XY triangle of three spins with a staggered mode

With Pauli matrices X, Y, Z, and no cut-off on the quanta, whose energy is the unit,
H = h + a†a + gV(a + a†), g = 0.3,
h = −0.5(X₁X₂ + Y₁Y₂ + X₁X₃ + Y₁Y₃ + X₂X₃ + Y₂Y₃),
V = Z₁ − Z₂ − Z₃.
Enclose the lowest energy E.

Bounds, which may include a small safety margin, are rounded outwards (lower ones down, upper ones up). Gaps come from the printed numbers.

h has the lowest level −2.000. With |A|² = A†A, dropping |a + gV|² leaves h − 0.09V² ≥ −2.372, where
V² = 3 − 2(Z₁Z₂ + Z₁Z₃ − Z₂Z₃).
The bound ignores the commutators
C = [h, V] = −2i(X₁Y₂ − Y₁X₂ + X₁Y₃ − Y₁X₃),
D = [V, C] = 8(X₁X₂ + Y₁Y₂ + X₁X₃ + Y₁Y₃),
C†C = 16 − 8(Z₁Z₂ + Z₁Z₃ − X₂X₃ − Y₂Y₃).

Eigenstates have ⟨[H, Va]⟩ = ⟨(C − V)a − gV²⟩ = 0. Adding cg times this and its adjoint turns the square into |a + g(1 − c)V − gcC|², and leaves h − g²[(1 + c²)V² − c(1 − c)D + c²C†C]. Its lowest level, a lower bound on E for any c, is at least −2.222 at c = 0.1, −2.187 at 0.15, −2.179 at 0.2, −2.198 at 0.25 and −2.243 at 0.3 (near the best of eleven values tried, 10 ms in all). For c = 0.2 the operator is
h − 0.0936V² + 0.0144D − 0.0036C†C = −0.3384 − 0.3848(X₁X₂ + Y₁Y₂ + X₁X₃ + Y₁Y₃) + 0.216(Z₁Z₂ + Z₁Z₃) − 0.5288(X₂X₃ + Y₂Y₃) − 0.1872Z₂Z₃.

The adiabatic bound works with the coordinate q = (a + a†)/2 instead. The zero-point energy of an oscillator of frequency κ gives a†a ≥ (1 − κ²)q² − (1 − κ)/2, and what is left can be minimized at each q. The lowest level of h + 0.6qV is concave in q, so it lies above its chords, and its slope is at most 1.8 in size. At q = 0, ±0.2, …, ±1.2 it is at least −2.001, −2.058, −2.155, −2.292, −2.468, −2.678, −2.919. With κ = 0.6 the worst piece is −1.764 − 0.88q + 0.64q² − 0.2, at q ≈ 0.688, so E ≥ −2.267. A finer and wider grid gives −2.262 at κ = 0.6, and a coherent state at q = 0.2 gives E ≤ −2.017.

Ritz gives −2.092 with 1 quantum, −2.1109 with 2 and −2.115391 with 4. From below, E ≥ x if every 8×8 pivot Fₙ = h + n − x − (n + 1)g²VFₙ₊₁⁻¹V is positive, where a completed square shows Fₙ ≥ n/2 for large n. With that and Ritz at 16 quanta, E is in [−2.1154837, −2.1154836] (40 ms). Relative to the shift from h's level (≈ 0.115) the gaps are 223% (square), 55% (commutator) and 127% (adiabatic).

uncertified means | h | V² | D | C†C
lowest level at c = 0 | −1.96 | 4.61 | 22.52 | 32.00
at c = 0.2 | −1.96 | 4.54 | 22.48 | 32.00
Ritz state, with ⟨a†a⟩ ≈ 0.084 | −1.89 | 4.44 | 21.18 | 32.00

As g varies, with the lower bounds on the left:
g | square | commutator (c) | adiabatic (κ) | E | coherent state
0.075 | −2.021 | −2.010 (0.2) | −2.033 (0.96) | [−2.006, −2.005] | −2.000
0.15 | −2.085 | −2.040 (0.2) | −2.083 (0.88) | [−2.024, −2.023] | −2.002
0.225 | −2.199 | −2.093 (0.2) | −2.157 (0.75) | [−2.058, −2.057] | −2.007
0.3 | −2.372 | −2.179 (0.2) | −2.262 (0.6) | [−2.116, −2.115] | −2.017
0.45 | −2.961 | −2.574 (0.15) | −2.779 (0.2) | [−2.452, −2.451] | −2.327
0.6 | −3.999 | −3.606 (0.1) | −3.980 (0.1) | [−3.530, −3.529] | −3.499